Three Coulomb attractions of strengths 3, 6 and 4 between masses 2, 3 and ∞

In the 3D continuum (ħ = 1), three particles with masses 2, 3 and ∞ have
H = p₁²/4 + p₂²/6 − 3/r₁₂ − 6/r₁₃ − 4/r₂₃.
E is the bottom of the spectrum, with particle 3 fixed.

Final and intermediate bounds are rounded outwards (lower ones down, upper ones up), with their coefficients rounded in the safe direction and the minima after the result to the nearest. Gaps come from the printed bounds.

1. Pairs. If the momentum k is conjugate to a separation r, then ak² − g/r is a hydrogen atom, so at least −g²/(4a). A sum of such terms is at least the sum of their minima. If each particle splits its kinetic energy equally among its pairs, they get a = 5/24, 1/8, 1/12, and E ≥ −(9/(5/24) + 36/(1/8) + 16/(1/12))/4 = −130.8.

2. Better shares. Each of these momenta is conjugate to its pair's separation, and is squared using p₃ as a name for −p₁ − p₂:
k₁₂ = 0.53p₁ − 0.47p₂, k₁₂² = 0.53p₁² + 0.47p₂² − 0.2491p₃²
k₁₃ = 0.9p₁ − p₃/10, k₁₃² = 0.9p₁² − 0.09p₂² + p₃²/10
k₂₃ = 0.9p₂ − p₃/10, k₂₃² = −0.09p₁² + 0.9p₂² + p₃²/10
The kinetic energy is at least 0.138k₁₂² + 0.209k₁₃² + 0.134k₂₃², term by term:
p₁²: 0.53·0.138 + 0.9·0.209 − 0.09·0.134 ≤ 1/4
p₂²: 0.47·0.138 − 0.09·0.209 + 0.9·0.134 ≤ 1/6
p₃²: −0.2491·0.138 + 0.1·0.209 + 0.1·0.134 ≤ 0
So E ≥ −(9/0.138 + 36/0.209 + 16/0.134)/4 ≥ −89.22.

3. Local energy. The positive ψ = exp(−3.6r₁₂ − 12r₁₃ − 12r₂₃) cancels every 1/r, and by Barta's inequality E is at least the least value of
Hψ/ψ = −5.4 − 36 − 24 − 21.6·cos θ₁ − 14.4·cos θ₂,
where θᵢ is the triangle's angle at i. The cosine terms are largest on a line with particle 3 in the middle, where they give 21.6 + 14.4 = 36. So E ≥ −101.4.

4. A trial state. Any state's mean energy bounds E from above. Put r₁₂ = x + y, r₁₃ = x + z, r₂₃ = y + z, with volume r₁₂r₁₃r₂₃ dx dy dz. For the weight exp(−αx − βy − γz), let Π = αβγ. In units of 1/Π³, the overlap (the integral of 1) is 2(α + β + γ)(αβ + αγ + βγ) − 4Π, and the integral of 1/r₁₂ is 2α²β² + (α + β + γ)Π. By parts, ψ = e^(−F) has ⟨p²⟩ = ⟨∇²F⟩/2. Take ψ = exp(−r₁₂/2 − 3r₁₃ − 3r₂₃).
ψ² has (α, β, γ) = (7, 7, 12), Π = 588 and overlap 2·26·217 − 4·588 = 8932. 1/r₁₂ gives 2·49² + 15288 = 20090, 1/r₁₃ gives 2·84² + 15288 = 29400 and 1/r₂₃ gives 2·84² + 15288 = 29400.
Then p₁² gives (1/2)·20090 + 3·29400 = 98245 and p₂² gives (1/2)·20090 + 3·29400 = 98245. The kinetic energy is (1/4)·98245 + (1/6)·98245 = 491225/12 and the net attraction is 3·20090 + 6·29400 + 4·29400 = 354270.
Multiplying the exponents by λ gives ⟨H⟩ ≤ 4.5831λ² − 39.663λ. At λ ≈ 4.327, E ≤ −39.663²/(4·4.5831) ≤ −85.81.

Result: −89.22 ≤ E ≤ −85.81. Relative to the trial state's total binding, 85.81, the gaps are 52.4% (equal shares), 4.0% (tuned shares) and 18.2% (local energy). A large basis gives −86.10 (uncertified), 3.12 above the lower bound and 0.29 below the upper.

In the trial state at λ = 4.327, ⟨p₁²⟩ ≈ 205.94, ⟨p₂²⟩ ≈ 205.94 and ⟨p₃²⟩ ≈ 369.76. The pair terms of step 2 then average:
12: 0.138·113.83 − 3·9.7324 ≈ −13.49, against the minimum −16.30
13: 0.209·203.79 − 6·14.242 ≈ −42.86, against the minimum −43.06
23: 0.134·203.79 − 4·14.242 ≈ −29.66, against the minimum −29.85

Second case. Three particles with masses 2, 3 and ∞ have
H = p₁²/4 + p₂²/6 − 4/r₁₂ − 1/r₁₃ − 2/r₂₃.

1. Pairs. If each particle splits its kinetic energy equally among its pairs, they get a = 5/24, 1/8, 1/12, and E ≥ −(16/(5/24) + 1/(1/8) + 4/(1/12))/4 = −33.2.

2. Better shares. Each of these momenta is conjugate to its pair's separation, and is squared using p₃ as a name for −p₁ − p₂:
k₁₂ = 2p₁/3 − p₂/3, k₁₂² = 2p₁²/3 + p₂²/3 − 2p₃²/9
k₁₃ = 3p₁/4 − p₃/4, k₁₃² = 3p₁²/4 − 3p₂²/16 + p₃²/4
k₂₃ = 0.6p₂ − 0.4p₃, k₂₃² = −0.24p₁² + 0.6p₂² + 0.4p₃²
The kinetic energy is at least 0.323k₁₂² + 0.0862k₁₃² + 0.125k₂₃², term by term:
p₁²: (2/3)·0.323 + (3/4)·0.0862 − 0.24·0.125 ≤ 1/4
p₂²: (1/3)·0.323 − (3/16)·0.0862 + 0.6·0.125 ≤ 1/6
p₃²: −(2/9)·0.323 + (1/4)·0.0862 + 0.4·0.125 ≤ 0
So E ≥ −(16/0.323 + 1/0.0862 + 4/0.125)/4 ≥ −23.29.

3. Local energy. The positive ψ = exp(−4.8r₁₂ − 2r₁₃ − 6r₂₃) cancels every 1/r, and by Barta's inequality E is at least the least value of
Hψ/ψ = −9.6 − 1 − 6 − 4.8·cos θ₁ − 9.6·cos θ₂,
where θᵢ is the triangle's angle at i. The cosine terms are largest on a line with particle 3 in the middle, where they give 9.6 + 4.8 = 14.4. So E ≥ −31.

4. A trial state. Take ψ = exp(−2r₁₂ − 2r₁₃ − 7r₂₃/2).
ψ² has (α, β, γ) = (8, 11, 11), Π = 968 and overlap 2·30·297 − 4·968 = 13948. 1/r₁₂ gives 2·88² + 29040 = 44528, 1/r₁₃ gives 2·88² + 29040 = 44528 and 1/r₂₃ gives 2·121² + 29040 = 58322.
Then p₁² gives 2·44528 + 2·44528 = 178112 and p₂² gives 2·44528 + (7/2)·58322 = 293183. The kinetic energy is (1/4)·178112 + (1/6)·293183 = 560351/6 and the net attraction is 4·44528 + 44528 + 2·58322 = 339284.
Multiplying the exponents by λ gives ⟨H⟩ ≤ 6.6958λ² − 24.324λ. At λ ≈ 1.816, E ≤ −24.324²/(4·6.6958) ≤ −22.09.

Result: −23.29 ≤ E ≤ −22.09. Relative to the trial state's total binding, 22.09, the gaps are 50.3% (equal shares), 5.4% (tuned shares) and 40.3% (local energy). A large basis gives −22.32 (uncertified).

In the trial state at λ = 1.816, ⟨p₁²⟩ ≈ 42.113, ⟨p₂²⟩ ≈ 69.320 and ⟨p₃²⟩ ≈ 69.320. The pair terms of step 2 then average:
12: 0.323·35.778 − 4·5.7975 ≈ −11.63, against the minimum −12.38
13: 0.0862·35.917 − 5.7975 ≈ −2.70, against the minimum −2.90
23: 0.125·59.213 − 2·7.5934 ≈ −7.79, against the minimum −8.00

Third case. Three particles with masses 2, 3 and ∞ have
H = p₁²/4 + p₂²/6 − 4/r₁₂ − 3/r₁₃ − 1/r₂₃.

1. Pairs. If each particle splits its kinetic energy equally among its pairs, they get a = 5/24, 1/8, 1/12, and E ≥ −(16/(5/24) + 9/(1/8) + 1/(1/12))/4 = −40.2.

2. Better shares. Each of these momenta is conjugate to its pair's separation, and is squared using p₃ as a name for −p₁ − p₂:
k₁₂ = 0.46p₁ − 0.54p₂, k₁₂² = 0.46p₁² + 0.54p₂² − 0.2484p₃²
k₁₃ = 0.7p₁ − 0.3p₃, k₁₃² = 0.7p₁² − 0.21p₂² + 0.3p₃²
k₂₃ = 2p₂/3 − p₃/3, k₂₃² = −2p₁²/9 + 2p₂²/3 + p₃²/3
The kinetic energy is at least 0.301k₁₂² + 0.179k₁₃² + 0.0625k₂₃², term by term:
p₁²: 0.46·0.301 + 0.7·0.179 − (2/9)·0.0625 ≤ 1/4
p₂²: 0.54·0.301 − 0.21·0.179 + (2/3)·0.0625 ≤ 1/6
p₃²: −0.2484·0.301 + 0.3·0.179 + (1/3)·0.0625 ≤ 0
So E ≥ −(16/0.301 + 9/0.179 + 1/0.0625)/4 ≥ −29.86.

3. Local energy. The positive ψ = exp(−4.8r₁₂ − 6r₁₃ − 3r₂₃) cancels every 1/r, and by Barta's inequality E is at least the least value of
Hψ/ψ = −9.6 − 9 − 3/2 − 14.4·cos θ₁ − 4.8·cos θ₂,
where θᵢ is the triangle's angle at i. The cosine terms are largest on a line with particle 3 in the middle, where they give 14.4 + 4.8 = 19.2. So E ≥ −39.3.

4. A trial state. Take ψ = exp(−3r₁₂/2 − 3r₁₃ − 5r₂₃/2).
ψ² has (α, β, γ) = (9, 8, 11), Π = 792 and overlap 2·28·259 − 4·792 = 11336. 1/r₁₂ gives 2·72² + 22176 = 32544, 1/r₁₃ gives 2·99² + 22176 = 41778 and 1/r₂₃ gives 2·88² + 22176 = 37664.
Then p₁² gives (3/2)·32544 + 3·41778 = 174150 and p₂² gives (3/2)·32544 + (5/2)·37664 = 142976. The kinetic energy is (1/4)·174150 + (1/6)·142976 = 404201/6 and the net attraction is 4·32544 + 3·41778 + 37664 = 293174.
Multiplying the exponents by λ gives ⟨H⟩ ≤ 5.9428λ² − 25.862λ. At λ ≈ 2.176, E ≤ −25.862²/(4·5.9428) ≤ −28.13.

Result: −29.86 ≤ E ≤ −28.13. Relative to the trial state's total binding, 28.13, the gaps are 42.9% (equal shares), 6.2% (tuned shares) and 39.7% (local energy). A large basis gives −28.47 (uncertified).

In the trial state at λ = 2.176, ⟨p₁²⟩ ≈ 72.741, ⟨p₂²⟩ ≈ 59.720 and ⟨p₃²⟩ ≈ 91.681. The pair terms of step 2 then average:
12: 0.301·42.936 − 4·6.2470 ≈ −12.06, against the minimum −13.29
13: 0.179·65.882 − 3·8.0195 ≈ −12.27, against the minimum −12.57
23: 0.0625·54.209 − 7.2298 ≈ −3.84, against the minimum −4.00